Order of two Bloch levels at X in a face-centred cubic lattice with space group F4̄3m

A particle in the infinite continuum has H = −∇² + V, with

V = 0.6 C₁ − 0.8 C₂ − 0.2 C₃
C₁ = cos x cos y cos z
C₂ = sin x sin y sin z
C₃ = cos 2x + cos 2y + cos 2z

Lengths are in units of a/2π and energies of (2πħ/a)²/2m, for a cube of side a. Reciprocal vectors G = (h, j, l) have integer entries that are all even or all odd, and |G|² = h² + j² + l².

At Bloch vector k = (1, 0, 0), sector A is even under (x, y, z) → (x, −z, −y) and (−x, −y, z). Sector B is even under (x, −z, −y), and odd under (−x, −y, z). Bound their lowest levels, E_A and E_B, and Δ = E_B − E_A.

Bounds are rounded outwards (lower ones down, upper ones up). Percentages and bounds on Δ come from the printed numbers.

Term by term V ≥ −(0.6×1 + 0.8×1 + 0.2×3) = −2, and subdividing the cell proves V ≥ v = −1.21.

Sector A has symmetrized waves of kinetic energy 1, 2, 5, …, of which nine are needed.

function | kinetic energy t | mean square
f₁ = cos x | 1 | 1/2
f₂ = cos y cos z | 2 | 1/4
f₃ = cos x cos 2y + cos x cos 2z | 5 | 1/2
f₄ = cos 2x cos y cos z | 6 | 1/8
f₅ = sin 2x sin y sin z | 6 | 1/8
f₆ = cos 3x | 9 | 1/2
f₇ = cos x cos 2y cos 2z | 9 | 1/8
f₈ = sin x sin 2y sin 2z | 9 | 1/8
f₉ = cos 3y cos z + cos y cos 3z | 10 | 1/2

C₁f₁ = (1/2) f₂ + (1/2) f₄
C₂f₁ = (1/2) f₅
C₃f₁ = (1/2) f₁ + f₃ + (1/2) f₆
Vf₁ = −0.1 f₁ + 0.3 f₂ − 0.2 f₃ + 0.3 f₄ − 0.4 f₅ − 0.1 f₆
C₁f₂ = (1/4) f₁ + (1/4) f₃ + (1/4) f₇
C₂f₂ = (1/4) f₈
C₃f₂ = f₂ + f₄ + (1/2) f₉
Vf₂ = 0.15 f₁ − 0.2 f₂ + 0.15 f₃ − 0.2 f₄ + 0.15 f₇ − 0.2 f₈ − 0.1 f₉

So f₁ has energy θ = 1 − 0.1 = 0.9, and squared couplings (after normalization) w₂ = 0.3²/2 = 0.045, w₃ = 0.2² = 0.04, w₄ = 0.3²/4 = 0.0225, w₅ = 0.4²/4 = 0.04 and w₆ = 0.1² = 0.01. Orthogonal to f₁ and f₂, H ≥ t + v ≥ 5 − 1.21 = 3.79. So E = 0.813 is a lower bound if the Schur complement of H − E on f₁ and f₂ is nonnegative. Each other function lowers that by at most the product of its couplings over t + v − E, which leaves 1/2 × [[a, b], [b, c]], with
a = 0.087 − 0.04/2.977 − 0.0625/3.977 − 0.01/6.977 ≥ 0.0564
c = 0.4935 − 0.0225/2.977 − 0.01/3.977 − 0.015625/6.977 − 0.01/7.977 ≥ 0.4799
|b| = |0.15 + 0.03/2.977 + 0.015/3.977| ≤ 0.1639
As a > 0 and ac ≥ b², E_A ≥ 0.813. From above, f₁ + u f₂ has energy (0.9 + 0.3 u + 0.9 u²)/(1 + 0.5 u²), and u = −0.32 gives E_A ≤ 0.853.

Sector B starts at t = 1, 2, 5, …, of which nine are needed.

function | t | mean square
g₁ = sin x | 1 | 1/2
g₂ = sin y sin z | 2 | 1/4
g₃ = sin x cos 2y + sin x cos 2z | 5 | 1/2
g₄ = cos 2x sin y sin z | 6 | 1/8
g₅ = sin 2x cos y cos z | 6 | 1/8
g₆ = sin 3x | 9 | 1/2
g₇ = cos x sin 2y sin 2z | 9 | 1/8
g₈ = sin x cos 2y cos 2z | 9 | 1/8
g₉ = sin 3y sin z + sin y sin 3z | 10 | 1/2

C₁g₁ = (1/2) g₅
C₂g₁ = (1/2) g₂ − (1/2) g₄
C₃g₁ = −(1/2) g₁ + g₃ + (1/2) g₆
Vg₁ = 0.1 g₁ − 0.4 g₂ − 0.2 g₃ + 0.4 g₄ + 0.3 g₅ − 0.1 g₆
C₁g₂ = (1/4) g₇
C₂g₂ = (1/4) g₁ − (1/4) g₃ + (1/4) g₈
C₃g₂ = −g₂ + g₄ + (1/2) g₉
Vg₂ = −0.2 g₁ + 0.2 g₂ + 0.2 g₃ − 0.2 g₄ + 0.15 g₇ − 0.2 g₈ − 0.1 g₉

Here θ = 1 + 0.1 = 1.1, and w₂ = 0.4²/2 = 0.08, w₃ = 0.2² = 0.04, w₄ = 0.4²/4 = 0.04, w₅ = 0.3²/4 = 0.0225 and w₆ = 0.1² = 0.01. Keeping g₁ and g₂, with E = 1.01 below 5 − 1.21:
a = 0.09 − 0.04/2.78 − 0.0625/3.78 − 0.01/6.78 ≥ 0.0576
c = 0.595 − 0.04/2.78 − 0.01/3.78 − 0.015625/6.78 − 0.01/7.78 ≥ 0.5743
|b| = |−0.2 + 0.04/2.78 + 0.02/3.78| ≤ 0.1804
As a > 0 and ac ≥ b², E_B ≥ 1.01. From above, g₁ + u g₂ has energy (1.1 − 0.4 u + 1.1 u²)/(1 + 0.5 u²), and u = 0.34 gives E_B ≤ 1.032.

So far 0.157 ≤ Δ ≤ 0.219, which already puts A lower. Now let P project on a sector's n functions of least kinetic energy, listed above or not. Ritz's upper bound ignores the rest. Schur's lower bound keeps the couplings to them, but lowers V to −1.21 among them. Aronszajn's lowers W = V + 1.21 ≥ 0 to WP(PWP)⁻¹PW, and also bounds the second level, which Temple's inequality needs.

sector | n | Ritz (upper) | Schur | Aronszajn | Temple | (upper − best lower)/splitting | time
A | 1 | 0.90 | 0.61 | 0.64 | −0.12 | 135% | 5 ms
A | 3 | 0.839 | 0.818 | 0.819 | 0.755 | 10% | 4 ms
A | 8 | 0.82337 | 0.82307 | 0.82307 | 0.82074 | 0.16% | 4 ms
A | 18 | 0.82310260 | 0.82310225 | 0.82310225 | 0.82309573 | 0.00018% | 5 ms
B | 1 | 1.10 | 0.61 | 0.66 | −0.16 | 228% | 5 ms
B | 3 | 1.028 | 1.013 | 1.013 | 0.976 | 7.8% | 4 ms
B | 8 | 1.01648 | 1.01625 | 1.01625 | 1.01491 | 0.12% | 5 ms
B | 18 | 1.01628644 | 1.01628614 | 1.01628615 | 1.01628166 | 0.00015% | 5 ms

Hence 0.19318355 ≤ Δ ≤ 0.19318419, and A is lower. Among all the levels at this k (uncertified), E_A is band 1 and E_B is band 2.

First-order perturbation theory gives Δ = 0.2. Second order gives 0.9 − 0.045/1 − 0.04/4 − 0.0625/5 − 0.01/8 ≈ 0.8313 for A, which is provably too high, by about 4.2% of |Δ|. For B it gives 1.1 − 0.08/1 − 0.04/4 − 0.0625/5 − 0.01/8 ≈ 0.9963, which is provably too low, by about 10% of |Δ|.

Against E_B ≈ 1.0162862 (from a more precise calculation), at n = 8 the Ritz value, 1.0164768, is 0.0001906 too high and the Schur bound, 1.0162553, is 0.0000309 too low. The omitted part of the state has mean kinetic energy 11 and mean potential 0.1 (uncertified), where the bound assumes −1.21. Giving every omitted function the least of their kinetic energies, 10, makes the Schur bound 1.0162340, which multiplies its error by 1.7. Using the floor −2 instead makes the Schur bound 1.0162319, which multiplies its error by 1.8.